A rational local energy for a well with an algebraic tail in two dimensions

(a) A particle in two dimensions has H = −∇² + V with V = −36/(1 + r²) (ħ²/2m = 1). E₀ is its lowest energy. Bound E₀ by Barta's inequality, with a polynomial factor in the positive function, and by a trial state.
(b) E₀ is its lowest energy with angular momentum ℓ = 2. The rest is as in (a).
(c) E₀ is its lowest energy with angular momentum ℓ = 3. The rest is as in (a).

Bounds are rounded outwards (lower ones down, upper ones up). Gaps and percentages come from the rounded numbers as printed.

(a) The ground state has no node, so work among radial states. Here ∇²ψ = ψ″ + ψ′/r, with weight r. Put y = 1/(1 + r²) ∈ (0, 1], so that y′ = −2ry², r² = 1/y − 1 and V = −36y.

If ψ > 0 and U = Hψ/ψ, the energy of any gψ is ∫ψ²(g′² + Ug²) with the same weight, so E₀ ≥ inf U.

Take ψ = φ = y^(5/2). Then
  ψ′/φ = −5ry
  ∇²ψ/φ = 25y − 35y²
  U = 35y² − 61y
  U + 133/5 = 133/5 − 61y + 35y² = 35(y − 61/70)² + 3/140 ≥ 0
so E₀ ≥ −133/5 = −26.6.

Take ψ = (1 − 19y/40)φ with φ = y^(17/5). Then
  ψ′/φ = r(209y²/50 − 34y/5)
  ∇²ψ/φ = 1156y/25 − 12078y²/125 + 5643y³/125
  U = (−2056y/25 + 28431y²/250 − 5643y³/125)/(1 − 19y/40)
  (40 − 19y)(U + 417/16) = 2085/2 − 302783y/80 + 113724y²/25 − 45144y³/25 = (y − 3/4)²(45208/25 − 45144y/25) + 32(y − 7/8)² + (41/50 − 227y/400) ≥ 0
so E₀ ≥ −417/16 > −26.063.

Upper bound. The mean energy of any trial state is at least E₀. The state ψ = y^a has ⟨yⁿ⁺¹⟩/⟨yⁿ⟩ = (2a + n − 1)/(2a + n), and kinetic energy 2a(2a − 1)/(2a + 1). So ⟨H⟩ = 2a(2a − 1)/(2a + 1) − 18(2a − 1)/a, which has a minimum near a = 3.06, and a = 3 gives E₀ ≤ 30/7 − 30 = −180/7 < −25.714.

A more flexible state does better. Take ψ = (1 − 5y/8)φ with φ = y⁴, so that ψ′/φ = r(25y²/4 − 8y). Averaging over the normalized φ², ⟨yⁿ⁺¹⟩/⟨yⁿ⟩ = (n + 7)/(n + 8), so ⟨y⟩ = 7/8, ⟨y²⟩ = 7/9, ⟨y³⟩ = 7/10 and ⟨y⁴⟩ = 7/11. Then
  norm = ⟨1 − 5y/4 + 25y²/64⟩ = 1 − 35/32 + 175/576 = 121/576
  kinetic = ⟨64y − 164y² + 2225y³/16 − 625y⁴/16⟩ = 56 − 1148/9 + 3115/32 − 4375/176 = 2947/3168
  potential = ⟨−36y + 45y² − 225y³/16⟩ = −63/2 + 35 − 315/32 = −203/32
and E₀ ≤ (2947/3168 − 203/32)/(121/576) = −34300/1331 < −25.770.

So −26.063 ≤ E₀ ≤ −25.770, a gap of 2.9% of the zero-point energy (10.2). Numerically (uncertified) E₀ ≈ −25.7790. On the same scale the lower bounds −26.600 and −26.063 miss it by 8.0% and 2.8%, and the upper bounds −25.714 and −25.770 by 0.64% and 0.088%.

(b) Writing ψ = r²e^(2iθ)f(r) makes f a radial function in 6 dimensions, with ∇²f = f″ + 5f′/r and weight r⁵.

If f > 0 and U = Hf/f, the energy of any gf is ∫f²(g′² + Ug²) with the same weight, so E₀ ≥ inf U.

Take f = φ = y³. Then
  f′/φ = −6ry
  ∇²f/φ = 12y − 48y²
  U = 48y² − 48y
  U + 12 = 12 − 48y + 48y² = 48(y − 1/2)² ≥ 0
so E₀ ≥ −12.

Take f = (1 − y/2)φ with φ = y^(19/6). Then
  f′/φ = r(25y²/6 − 19y/3)
  ∇²f/φ = 133y/9 − 425y²/6 + 775y³/18
  U = (−457y/9 + 533y²/6 − 775y³/18)/(1 − y/2)
  (2 − y)(U + 103/9) = 206/9 − 113y + 533y²/3 − 775y³/9 = (y − 1/2)²(824/9 − 775y/9) + y/12 ≥ 0
so E₀ ≥ −103/9 > −11.45.

Take f = (1 − 57y/40 + 5y²/8)φ with φ = y^(15/4). It is positive, as 1 − 57y/40 + 5y²/8 = (1 − y)(4/5 − 5y/8) + 1/5. Then
  f′/φ = r(−15y/2 + 1083y²/80 − 115y³/16)
  ∇²f/φ = 105y/4 − 23313y²/160 + 16767y³/80 − 3105y⁴/32
  U = (−249y/4 + 31521y²/160 − 18567y³/80 + 3105y⁴/32)/(1 − 57y/40 + 5y²/8)
  (40 − 57y + 25y²)(U + 273/25) = 2184/5 − 77811y/25 + 32613y²/4 − 18567y³/2 + 15525y⁴/4 = (y − 3/4)²[(15525/4)(y − 3077/6900)² + 69319/18400] + 2(y − 1/2)² + 101/5120 + 221y/1600 ≥ 0
so E₀ ≥ −273/25 = −10.92.

Upper bound. The state f = y^a has ⟨yⁿ⁺¹⟩/⟨yⁿ⟩ = (2a + n − 3)/(2a + n), and kinetic energy 6a(2a − 3)/(2a + 1). So ⟨H⟩ = 6a(2a − 3)/(2a + 1) − 18(2a − 3)/a, which has a minimum near a = 3.12, and a = 3 gives E₀ ≤ 54/7 − 18 = −72/7 < −10.28.

A more flexible state does better. Take f = (1 − 5y/6)φ with φ = y^(15/4), so that f′/φ = r(95y²/12 − 15y/2). Averaging over the normalized φ², ⟨yⁿ⁺¹⟩/⟨yⁿ⟩ = (2n + 9)/(2n + 15), so ⟨y⟩ = 3/5, ⟨y²⟩ = 33/85, ⟨y³⟩ = 429/1615 and ⟨y⁴⟩ = 429/2261. Then
  norm = ⟨1 − 5y/3 + 25y²/36⟩ = 1 − 1 + 55/204 = 55/204
  kinetic = ⟨225y/4 − 175y² + 26125y³/144 − 9025y⁴/144⟩ = 135/4 − 1155/17 + 39325/816 − 67925/5712 = 6025/2856
  potential = ⟨−36y + 60y² − 25y³⟩ = −108/5 + 396/17 − 2145/323 = −7989/1615
and E₀ ≤ (6025/2856 − 7989/1615)/(55/204) < −10.52.

So −10.92 ≤ E₀ ≤ −10.52, a gap of 3.8% of the binding energy. Numerically (uncertified) E₀ ≈ −10.595. On the same scale the lower bounds −12.00, −11.45 and −10.92 miss it by 13%, 8.1% and 3.1%, and the upper bounds −10.28 and −10.52 by 3.0% and 0.71%.

(c) Writing ψ = r³e^(3iθ)f(r) makes f a radial function in 8 dimensions, with ∇²f = f″ + 7f′/r and weight r⁷.

Take f = φ = y³. Then
  f′/φ = −6ry
  ∇²f/φ = −48y²
  U = 48y² − 36y
  U + 27/4 = 27/4 − 36y + 48y² = 48(y − 3/8)² ≥ 0
so E₀ ≥ −27/4 = −6.75.

Take f = (1 − 13y/8 + 7y²/8)φ with φ = y^(7/2). It is positive, as 1 − 13y/8 + 7y²/8 = (7/8)(y − 13/14)² + 55/224. Then
  f′/φ = r(−7y + 117y²/8 − 77y³/8)
  ∇²f/φ = 7y − 855y²/8 + 209y³ − 1001y⁴/8
  U = (−43y + 1323y²/8 − 481y³/2 + 1001y⁴/8)/(1 − 13y/8 + 7y²/8)
  (8 − 13y + 7y²)(U + 6) = 48 − 422y + 1365y² − 1924y³ + 1001y⁴ = (y − 3/5)²[1001(y − 139/385)² + 27593/51975] + (4232/675)(y − 42/115)² ≥ 0
so E₀ ≥ −6.

Upper bound, from the last function. Averaging over the normalized φ², ⟨yⁿ⁺¹⟩/⟨yⁿ⟩ = (n + 3)/(n + 7), so ⟨y⟩ = 3/7, ⟨y²⟩ = 3/14, ⟨y³⟩ = 5/42, ⟨y⁴⟩ = 1/14, ⟨y⁵⟩ = 1/22 and ⟨y⁶⟩ = 1/33. Then
  norm = ⟨1 − 13y/4 + 281y²/64 − 91y³/32 + 49y⁴/64⟩ = 1 − 39/28 + 843/896 − 65/192 + 7/128 = 355/1344
  kinetic = ⟨49y − 1015y²/4 + 35417y³/64 − 40331y⁴/64 + 23947y⁵/64 − 5929y⁶/64⟩ = 21 − 435/8 + 177085/2688 − 40331/896 + 2177/128 − 539/192 = 1517/896
  potential = ⟨−36y + 117y² − 2529y³/16 + 819y⁴/8 − 441y⁵/16⟩ = −108/7 + 351/14 − 4215/224 + 117/16 − 441/352 = −3837/1232
and E₀ ≤ (1517/896 − 3837/1232)/(355/1344) = −42027/7810 < −5.38.

So −6.00 ≤ E₀ ≤ −5.38, a gap of 11% of the binding energy. Numerically (uncertified) E₀ ≈ −5.576. On the same scale the lower bounds −6.75 and −6.00 miss it by 21% and 7.6%, and the upper by 3.5%.